Certified correlations of a spin-½ Heisenberg strip with one site, one triangle and five squares per cell

Each site n ∈ ℤ has a spin Sₙ of length ½ (ħ = 1), and

H = Σₙ [2 Sₙ·Sₙ₊₂ + Sₙ·Sₙ₊₃ + Sₙ·Sₙ₊₄].

Bound the mean of O = Sₙ·Sₙ₊₂, averaged over n, in every ground state, and then other correlations.

Bounds are rounded outwards (lower ones down, upper ones up). Widths come from the printed bounds.

The spectrum of O runs from −0.75 to 0.25. A matrix-product state of bond dimension χ = 48 has energy at most U = −0.8973 per site. A ground state of H is a trial state for H + tΣₙO, so if that operator's energy is at least L(t), then t⟨O⟩ ≥ L(t) − U.

For t = 2, that operator is the sum of the translates of

K = 1.8 S₁·S₃ + 0.4 S₂·S₄ + 1.8 S₃·S₅ + 0.5 S₁·S₄ + 0.5 S₂·S₅ + S₁·S₅.

The sectors of K begin at −1.9 for total spin ½, −1.298 for 3/2 and 1.5 for 5/2. So ⟨O⟩ ≥ (−1.9 + 0.8973)/2 ≥ −0.502.

For t = −2, take

K = 0.5 S₁·S₄ + 0.5 S₂·S₅ + S₁·S₅.

The cluster also holds S₃, which this operator leaves free but the sectors count. The sectors of K begin at −1 for total spin ½, −0.809 for 3/2 and 0.5 for 5/2. So ⟨O⟩ ≤ (−1 + 0.8973)/(−2) ≤ 0.052.

Averaged over translations, any state's density matrix on S₁…S₉ has equal marginals on its first and last eight spins. Minimizing the energy over all such matrices, at round values of t picked with hindsight from the optimization below, gives:

t | L(t) | ⟨O⟩
−2 | −0.690 | ≤ −0.103
−1 | −0.772 | ≤ −0.125
−0.5 | −0.854 | ≤ −0.086
1 | −1.283 | ≥ −0.386
2 | −1.685 | ≥ −0.394
5 | −3.074 | ≥ −0.436

With t optimized for each side, and shown rounded, the interval closes as follows. Each row rests on separate certificates, which are not printed. Widths are fractions of the operator's spectral range.

cluster | L(0) | best t (lower, upper) | ⟨O⟩ | width | time
S₁…S₅ | −1.238 | 5.4, −2.03 | −0.486 to −0.012 | 47% | 0.04 s
S₁…S₆ | −1.238 | 1.76, −1.86 | −0.443 to −0.022 | 42% | 0.05 s
S₁…S₇ | −1.034 | 1.24, −1.4 | −0.386 to −0.031 | 36% | 0.07 s
S₁…S₈ | −0.963 | 1.2, −0.66 | −0.384 to −0.061 | 32% | 0.1 s
S₁…S₉ | −0.958 | 1.56, −1.06 | −0.379 to −0.125 | 25% | 0.6 s

Without any U, S₁…S₉ allows −0.468 to 0.25; with U = −0.62499 (χ = 1), −0.468 to 0.016; with U = −0.713 (χ = 2), −0.468 to −0.015; with U = −0.84 (χ = 4), −0.415 to −0.080; with U = −0.874 (χ = 8), −0.393 to −0.105.

The same method bounds other means. The last two columns, from the density matrix that gives L(0) and from the trial state, are uncertified.

operator | spectral range | proved on S₁…S₉ | width | at L(0) | trial state
Sₙ·Sₙ₊₂ | 1 | −0.379 to −0.125 | 25% | −0.231 | −0.257
Sₙ·Sₙ₊₃ | 1 | −0.448 to −0.187 | 26% | −0.353 | −0.303
Sₙ·Sₙ₊₄ | 1 | −0.310 to 0.097 | 41% | −0.142 | −0.080
Sₙ·Sₙ₊₁ | 1 | 0.048 to 0.148 | 10% | 0.116 | 0.103
Sₙ·Sₙ₊₅ | 1 | −0.008 to 0.25 | 26% | 0.147 | 0.131
Sₙ·Sₙ₊₆ | 1 | 0.014 to 0.25 | 24% | 0.238 | 0.148
Sₙ·Sₙ₊₇ | 1 | −0.365 to 0.231 | 60% | 0.080 | 0.015

The signs of ⟨Sₙ·Sₙ₊₄⟩, ⟨Sₙ·Sₙ₊₅⟩ and ⟨Sₙ·Sₙ₊₇⟩ stay open.